Bounds on the magnetization curve of the spin-3/2 Heisenberg antiferromagnet on the stacked kagome lattice, J = (1, 1)

Spins 3/2 sit on the infinite stacked kagome lattice (identical layers directly above each other). Its 3D cell has three sites (A1 to A3), and A2(0,1,0) is A2 shifted by (0,1,0) cells. Each cell's nine bonds form two symmetry classes:
class 1, J₁ = 1: A1–A2, A1–A2(0,1,0), A1–A3, A1–A3(−1,1,0), A2–A3, A2–A3(−1,0,0) (in a layer, making sheets)
class 2, J₂ = 1: A1–A1(0,0,1), A2–A2(0,0,1), A3–A3(0,0,1) (between layers, making chains)
H = Σ J Sᵢ·Sⱼ − h Σ Sᶻᵢ counts each bond once, with ħ = 1. Bound the ground-state energy per site e at every h ≥ 0, and the field h* at which all spins become polarized.

Decimal bounds and ranges are rounded outwards (lower ends down, upper ends up). Gaps come from the rounded bounds.

Let c₁, c₂ be the mean of ⟨S·S⟩ over each class, and m that of ⟨Sᶻ⟩. Then e = 2c₁ + c₂ − hm. A piece with total spin T has Tᶻ ≤ T, so any rising line under its levels, plotted against T, is an operator inequality in Tᶻ. Averaged over the piece's symmetry copies, it holds for these means in any state. S₁, S₂, … are a piece's spins as listed, and a sum of spins shares its letter with its quantum number.

The bond A1–A2 has levels −15/4, −11/4, −3/4, 9/4 at T = 0, 1, 2, 3, so c₁ ≥ max[−15/4, 2m − 15/4, 4m − 19/4, 6m − 27/4].
The bond A1–A1(0,0,1) likewise gives c₂ ≥ max[−15/4, 2m − 15/4, 4m − 19/4, 6m − 27/4].
(a) On the triangle {A1, A2, A3}, T = S₁+S₂+S₃ gives S₁·S₂ + S₁·S₃ + S₂·S₃ = (1/2)T(T+1) − 45/8. Its lowest level for each T is −21/4, −15/4, −5/4, 9/4, 27/4 at T = 1/2, 3/2, 5/2, 7/2, 9/2, and Tᶻ averages to 3m. So
  3c₁ ≥ max[−21/4, (9/2)m − 6, (15/2)m − 15/2, (21/2)m − 10, (27/2)m − 27/2].
(b) On the 5-site piece {A1, A1(0,0,1), A1(0,0,−1), A2, A3}, K = S₄+S₅, L = S₂+S₃+K and T = S₁+L give 4S₁·L + 3S₄·S₅ = 2T(T+1) − 2L(L+1) + (3/2)K(K+1) − 75/4. Its lowest level for each T is −117/4, −141/4, −153/4, −153/4, −141/4, −53/4, 51/4, 171/4 at T = 1/2, 3/2, 5/2, 7/2, 9/2, 11/2, 13/2, 15/2, and Tᶻ averages to 5m. So
  11c₁ + 8c₂ ≥ max[−153/4, 15m − 195/4, 110m − 537/4, 130m − 625/4, 150m − 729/4].

Minimizing e under these, with c₁ ≤ 9/4, c₂ ≤ 9/4 and |m| ≤ 3/2, gives a broken line:
h | optimal c₁, c₂ | optimal m | e ≥
0 to 15/16 | −7/4, −19/8 | 1/6 | −47/8 − (1/6)h
15/16 to 5 | −71/52, −151/52 | 11/26 | −293/52 − (11/26)h
5 to 9 | −5/4, −11/4 | 1/2 | −21/4 − (1/2)h
9 to 11 | −5/12, −17/12 | 5/6 | −9/4 − (5/6)h
11 to 13 | 1/6, −3/4 | 1 | −5/12 − h
13 to 15 | 3/4, 1/4 | 7/6 | 7/4 − (7/6)h
above 15 | 9/4, 9/4 | 3/2 | 27/4 − (3/2)h
As e is concave in h, and its slope is at least −3/2, only the corners need proof, each by a positive combination of the inequalities. For example:
  h = 0: e = (5/8)c₁ + (1/8)(11c₁ + 8c₂) ≥ −35/32 − 153/32 = −47/8
  h = 9: e = (c₂ − 4m) + (2c₁ − 5m) ≥ −19/4 − 5 = −39/4
  h = 15: e = (c₂ − 6m) + (2c₁ − 9m) ≥ −27/4 − 9 = −63/4

Trial states give upper bounds. In the cone state the spins have azimuth 0° at A1, 120° at A2, 240° at A3, advancing by 0°, 0° and 180° per cell along the axes, and one polar angle θ. So e ≤ −(9/2) sin²θ + (27/4) cos²θ − (3/2)h cos θ, which is least at cos θ = (1/15)h, up to 1.
State 1 has all spins up: c₁ = 9/4, c₂ = 9/4 and m = 3/2, so e ≤ 27/4 − (3/2)h.

The pieces are added one at a time below. Gaps are relative to 4.500, the size of the trial energy at h = 0. The last column is what the inequalities allow once e is at most the trial energy, before that is rounded.
h | e ≥ from bonds | with (a) | with (b) | e ≤ | gap | m over its saturated value
0 | −11.250 | −7.250 | −5.875 | −4.500 (cone) | 31% | ≤ 0.39
2.5 | −11.250 | −7.334 | −6.693 | −4.812 (cone) | 42% | ≤ 0.51
5 | −11.250 | −7.750 | −7.750 | −5.750 (cone) | 44% | ≤ 0.63
7.5 | −12.000 | −9.000 | −9.000 | −7.312 (cone) | 38% | 0.13 to 0.74
10 | −13.250 | −10.584 | −10.584 | −9.500 (cone) | 24% | 0.25 to 0.84
12.5 | −14.750 | −12.917 | −12.917 | −12.312 (cone) | 13% | 0.48 to 0.92

Above h = 15 the lower bound equals the polarized state's energy, so h* ≤ 15. The cone is lower than that state up to h = 15. So h* = 15 exactly.